From DQ towards DQG, one inequality at a time: quintet OsH⁺ at 1.9 Å, (8e, 7o)

The bond is stretched from 1.60 to 1.9 Å. H is the Coulomb Hamiltonian of 8 electrons in the 7 natural orbitals of a ⁵B₁ CASSCF/def2-SVP (core potential on Os) solution, with 4 inner orbitals (2 a₁, 1 b₁, 1 b₂) kept full. This finite model is defined by its integrals in double precision, and its lower bounds say nothing about the continuum.

Orbitals (C2v labels; main atomic weights):
1 (b₁): Os 5dπ
2 (a₁): σ; H 1s 53%, Os 5d 27%
3 (a₁): on Os; Os 5d 62%, Os 6s 34%
4 (a₂): Os 5dδ
5 (a₁): Os 5d
6 (b₂): Os 5dπ
7 (a₁): σ*; H 1s 43%, Os 6s 40%

The determinant Φ with occupations |2211110⟩ and unpaired spins up lies at −90.1081 hartree. E is H's lowest quintet eigenvalue, in millihartree (mEh) from there, and −E will be called the correlation energy. Starting from the DQ lower bound, how much does each short violated inequality of type G buy?

Energy bounds are rounded outwards (lower ones down, upper ones up). The gaps and percentages that follow come from the printed numbers.

⟨H⟩ is linear in the one- and two-electron density matrices (the moments), so its minimum under conditions that every state obeys is a lower bound, here certified in interval arithmetic. The minimizing moments are called the optimum. With annihilators a, occupations n = a†a and their total N, ⟨B†B⟩ ≥ 0 for any linear combination B of monomials aa (D), a†a† (Q) or a†a (G). With S_z = S = 2, the sum rules are ⟨X(N↑ − 6)⟩ = ⟨X(N↓ − 2)⟩ = ⟨XS₊⟩ = 0 for X = 1 or a†a.

Full CI (35 ⁵B₁ functions) gives a state Ψ with the leading weights |2211110⟩ 0.922, |2011112⟩ 0.043, |2111111⟩ 0.028, |2021111⟩ 0.0028, |1112120⟩ 0.0014, |1212101⟩ 0.00079 and occupations 1.995, 1.879, 1.003, 1.002, 1.001, 1.001, 0.119. Ψ proves E ≤ −39.821 and is numerically exact, so a lower bound's gap to that is its own slack. DQ gives E ≥ −56.01, a gap of 41% of the correlation energy, and DQG gives E ≥ −40.694 (2.2%, in 0.7 s). Each step below finds a few monomials that expose a violation in the last optimum, imposes the condition on all their combinations (a small block of its matrix), and minimizes again. Progress is given as a share of the way from DQ to DQG. Moments are uncertified, and those of the DQ optimum include the occupations 1.642, 1.810, 1.024, 1.042, 1.033, 1.267, 0.181.

Step 1. The optimum violates G on orbital 7 [σ*]. For B = a†₇↑a₇↓, B†B = (1−n₇↑)n₇↓ = n₇↓ − n₇↑n₇↓ has the mean 0.009 in Ψ, but −0.033 in that optimum. Then E ≥ −54.52, up by 1.49, and 9.7% of the way.

Step 2. The optimum violates G on orbitals 3 [on Os] and 7 [σ*]. Take B₁ = a†₇↑a₃↓ and B₂ = a†₇↑a₇↓.
rounded mean of | Ψ | after step 1
B₁†B₁ = n₃↓(1−n₇↑) = n₃↓ − n₃↓n₇↑ | 0.000 | 0.013
B₂†B₂ = (1−n₇↑)n₇↓ = n₇↓ − n₇↑n₇↓ | 0.009 | 0.000
B₁†B₂ = (1 − n₇↑)a†₃↓a₇↓ | −0.001 | −0.046
For B = B₁ + B₂, the last column gives ⟨B†B⟩ = 0.013 + 0.000 − 2×0.046 = −0.079, against 0.007 in Ψ. Then E ≥ −53.03, up by 1.49, and 19% of the way.

Step 3. The optimum violates G on orbitals 1, 6 [Os 5dπ]. For B = a†₆↑a₁↓, B†B = n₁↓(1−n₆↑) = n₁↓ − n₁↓n₆↑ has the mean 0.003 in Ψ, but −0.023 in that optimum. Then E ≥ −52.96, up by 0.07, and 20% of the way.

Step 4. The optimum violates G on orbitals 5 [Os 5d] and 7 [σ*]. Take B₁ = a†₇↑a₇↓ and B₂ = a†₇↑a₅↓.
rounded mean of | Ψ | after step 3
B₁†B₁ = (1−n₇↑)n₇↓ = n₇↓ − n₇↑n₇↓ | 0.009 | 0.002
B₂†B₂ = n₅↓(1−n₇↑) = n₅↓ − n₅↓n₇↑ | 0.000 | −0.004
B₁†B₂ = (1 − n₇↑)a†₇↓a₅↓ | 0.000 | −0.022
The last column's −0.004 for B₂ is already impossible, and the cross term makes it worse. For B = B₁ + B₂, ⟨B†B⟩ = 0.002 − 0.004 − 2×0.022 = −0.046, against 0.009 in Ψ. Then E ≥ −52.75, up by 0.21, and 21% of the way.

Step 5. The optimum violates G on orbitals 5 [Os 5d], 6 [Os 5dπ] and 7 [σ*]. Take B₁ = a†₇↑a₆↓ and B₂ = a†₆↑a₅↓.
rounded mean of | Ψ | after step 4
B₁†B₁ = n₆↓(1−n₇↑) = n₆↓ − n₆↓n₇↑ | 0.001 | 0.245
B₂†B₂ = n₅↓(1−n₆↑) = n₅↓ − n₅↓n₆↑ | 0.000 | −0.007
B₁†B₂ = a†₆↓a₇↑a†₆↑a₅↓ = a†₆↑a†₆↓a₇↑a₅↓ | 0.000 | 0.066
The last column's −0.007 for B₂ is already impossible, and the cross term makes it worse. For B = B₁ − 3B₂, ⟨B†B⟩ = 0.245 − 9×0.007 − 6×0.066 = −0.214, against 0.001 in Ψ. Then E ≥ −52.61, up by 0.14, and 22% of the way.

Step 6. The optimum violates G on orbitals 4 [Os 5dδ] and 6 [Os 5dπ]. For B = a†₆↑a₄↓, B†B = n₄↓(1−n₆↑) = n₄↓ − n₄↓n₆↑ has the mean 0.001 in Ψ, but −0.021 in that optimum. Then E ≥ −52.51, up by 0.10, and 23% of the way.

Step 7. The optimum violates G on orbitals 2 [σ] and 5 [Os 5d]. For B = a†₂↑a₅↓, B†B = (1−n₂↑)n₅↓ = n₅↓ − n₂↑n₅↓ has the rounded mean 0.000 in Ψ, but −0.022 in that optimum. Then E ≥ −52.47, up by 0.04, and 23% of the way.

Step 8. The optimum violates G on orbitals 1 [Os 5dπ], 4 [Os 5dδ], 6 [Os 5dπ] and 7 [σ*]. Take B₁ = a†₇↑a₆↓ and B₂ = a†₁↑a₄↓.
rounded mean of | Ψ | after step 7
B₁†B₁ = n₆↓(1−n₇↑) = n₆↓ − n₆↓n₇↑ | 0.001 | 0.253
B₂†B₂ = (1−n₁↑)n₄↓ = n₄↓ − n₁↑n₄↓ | 0.000 | −0.002
B₁†B₂ = a†₆↓a₇↑a†₁↑a₄↓ = a†₁↑a†₆↓a₇↑a₄↓ | 0.000 | −0.073
The last column's −0.002 for B₂ is already impossible, and the cross term makes it worse. For B = B₁ + 3B₂, ⟨B†B⟩ = 0.253 − 9×0.002 − 6×0.073 = −0.203, against 0.001 in Ψ. Then E ≥ −52.39, up by 0.08, and 24% of the way.

Step 9. The optimum violates G on orbitals 5 [Os 5d] and 7 [σ*]. For B = a†₅↑a₇↓, B†B = (1−n₅↑)n₇↓ = n₇↓ − n₅↑n₇↓ has the rounded mean 0.000 in Ψ, but −0.016 in that optimum. Then E ≥ −52.37, up by 0.02, and 24% of the way.

Step 10. The optimum violates G on orbitals 1 [Os 5dπ] and 3 [on Os]. For B = a†₁↑a₃↓, B†B = (1−n₁↑)n₃↓ = n₃↓ − n₁↑n₃↓ has the rounded mean 0.000 in Ψ, but −0.015 in that optimum. Then E ≥ −52.30, up by 0.07, and 24% of the way.

Some later steps, taken in the same way:
step | type | the block's lowest eigenvalue | E ≥ | of the way | gap over −E
15 | G | −0.027 | −51.36 | 30% | 29%
20 | G | −0.022 | −50.66 | 35% | 27%
30 | G | −0.010 | −49.09 | 45% | 23%
40 | G | −0.0067 | −48.25 | 51% | 21%

At step 10, withdrawing the block of step 1, 2, 3, 4, 5, 6, 7, 8, 9 or 10 would cost under 0.01, 1.41, 0.41, 0.21, 0.34, 0.10, 0.02, 0.15, 0.02 or 0.07 mEh. After step 40, the whole matrix still has an eigenvalue of −0.065 in G.